A lower bound from overlapping impurity models for a C₂₀H₁₄ hydrocarbon with four hexagons in the Hubbard model

The molecule is C₂₀H₁₄, with the SMILES C=Cc1ccc2ccc3c(C=C)ccc4ccc1c2c43. Its 20 carbons, numbered in that order, have one π orbital each, and the 23 bonds are 1–2–…–12, 13–14–…–20, 3–18, 6–19, 9–20, 10–13 and 15–20. The Hamiltonian is H = −t Σ hᵢⱼ + U Σ nᵢ↑nᵢ↓, where hᵢⱼ = Σσ (c†ᵢσ cⱼσ + h.c.) hops along a bond. Here t = 1 and U = 4, so energies are in units of t.

We bound E₀, the lowest energy of this finite lattice model with 20 π electrons, by writing H as small impurity models plus free electrons.

Bounds are rounded outwards (lower ones down, upper ones up). Gaps and their percentages come from the printed numbers.

The Hückel levels are ±2.567, ±2.148, ±1.830, ±1.691, ±1.293, ±1.219, ±1, ±0.817, ±0.803 and ±0.340, so 20 free electrons close a shell below a gap of 0.680. The best determinant found, which breaks spin symmetry with |n↑ − n↓| up to 0.87, gives −10.575 and a matrix-product state of bond dimension 320 gives E₀ ≤ −12.893. The difference, 2.318, serves as the correlation energy.

Let P be the spin-summed density matrix of free electrons at a temperature τ. For τ = 1, the best of seven tried for single atoms, the chemical potential is 0.00 and the occupations, each rounded from its full value, are 1.86, 1.79, 1.72, 1.69, 1.57, 1.54, 1.46, 1.39, 1.38, 1.17, 0.83, 0.62, 0.61, 0.54, 0.46, 0.43, 0.31, 0.28, 0.21 and 0.14. In P, atom i is tied to just one other orbital, its bath fᵢ ∝ Σ Pᵢⱼcⱼ over j ≠ i. Since 4n↑n↓ = 2(n − 1)² + 2(n − 1), we take from H, for each atom, the two-orbital piece 2(nᵢ − 1)² − vΣσ(c†ᵢσfᵢσ + h.c.), with fᵢ normalized. What remains has no interaction, and the lowest energies of all the parts add up to a lower bound, although the fᵢ overlap. A piece's lowest energy is 1 − √(1 + 4v²). Below, fᵢ is row i of 100P, rounded and without its smallest entries, for the first of the equivalent atoms; v is tuned; and the slack is the piece's mean in the symmetry-averaged trial state less its bound.

atoms | fᵢ ∝ | v | energy ≥ | slack
1, 12 | 43c₂ − 3c₄ − 3c₁₈ | 0.42 | −0.3060 | 0.038
2, 11 | 43c₁ + 38c₃ − 2c₅ − 2c₁₇ − 2c₁₉ | 0.69 | −0.7043 | 0.108
3, 10 | 39c₄ + 38c₂ + 36c₁₈ − 4c₆ − 2c₁₆ − 2c₂₀ | 0.69 | −0.7043 | 0.174
4, 13 | 41c₅ + 39c₃ − 5c₁₉ − 3c₁ − 2c₇ − 2c₁₇ | 0.58 | −0.5316 | 0.105
5, 14 | 41c₄ + 39c₆ − 5c₁₈ − 2c₂ − 2c₈ − 2c₂₀ | 0.6 | −0.5621 | 0.118
6, 15 | 39c₅ + 39c₇ + 37c₁₉ − 4c₃ − 4c₉ − 2c₁₅ − 2c₁₇ | 0.76 | −0.8195 | 0.157
7, 16 | 41c₈ + 39c₆ − 5c₂₀ − 2c₄ − 2c₁₀ − 2c₁₈ | 0.62 | −0.5930 | 0.116
8, 17 | 41c₇ + 39c₉ − 5c₁₉ − 2c₅ − 2c₁₁ − 2c₁₃ − 2c₁₅ | 0.61 | −0.5775 | 0.117
9, 18 | 39c₈ + 37c₂₀ + 36c₁₀ − 5c₁₄ − 4c₆ − 3c₁₂ − 2c₁₆ − 2c₁₈ | 0.71 | −0.7368 | 0.157
19, 20 | 37c₆ + 37c₁₈ + 37c₂₀ − 5c₄ − 5c₈ − 5c₁₆ − 2c₂ − 2c₁₀ − 2c₁₄ | 0.69 | −0.7043 | 0.143

The 20 pieces add up to at least −12.4788. H's one-body matrix less theirs has eigenvalues e = ±0.7203, ±0.4367, ±0.2156, ±0.1929, ±0.0776, ±0.0431, ±0.0076, ±0.0058, ±0.0040 and ±0.0005, and the remainder is Σ e(n − 1) over those orbitals. With 20 electrons Σ e(n − 1) is at least −3.409, so E₀ ≥ −3.409 − 12.4788 = −15.8878. The 20 pieces' slacks add up to 2.466, which is 82% of the 2.9948 between this and the upper bound. The pieces take so much hopping that the gap at the Fermi level shrinks from 0.680 to almost nothing in the remainder.

With P unrounded, τ sets how far the baths reach. A piece can also be a bond with its baths (orthogonalized to it and each other), any one-body terms and tuned shares of U. Each bound is found and verified in about 0.2 s for atoms and 0.9 s for bonds, and gaps are shares of the correlation energy.

τ | neighbours' share of Σ Pᵢⱼ², i ≠ j | E₀ ≥ from 20 atoms | gap | E₀ ≥ from 23 bonds | gap
0.1 | 86% | −18.234 | 230% | −15.844 | 127%
0.2 | 88% | −17.655 | 205% | −15.608 | 117%
0.3 | 91% | −17.107 | 182% | −15.295 | 104%
0.5 | 95% | −16.370 | 150% | −14.690 | 78%
0.7 | 97% | −16.034 | 136% | −14.290 | 60%
1 | 99% | −15.896 | 130% | −14.007 | 48%
2 | 99.9% | −15.992 | 134% | −14.286 | 60%

Without baths, the bounds and gaps are −27.418 (627%) for atoms, −22.435 (412%) for bonds, −17.705 (208%) for triples and −15.121 (96%) for connected sets of four. At best, −14.007 ≤ E₀ ≤ −12.893. At other U, the best of those temperatures give:

U | best determinant | E₀ ≤ | τ | E₀ ≥ from atoms | gap | τ | E₀ ≥ from bonds | gap
1 | −22.417 | −22.747 | 0.3 | −23.421 | 204% | 0.1 | −22.983 | 72%
2 | −17.432 | −18.778 | 0.5 | −20.409 | 121% | 0.7 | −19.423 | 48%
8 | −5.622 | −7.264 | 2 | −10.337 | 187% | 2 | −8.284 | 62%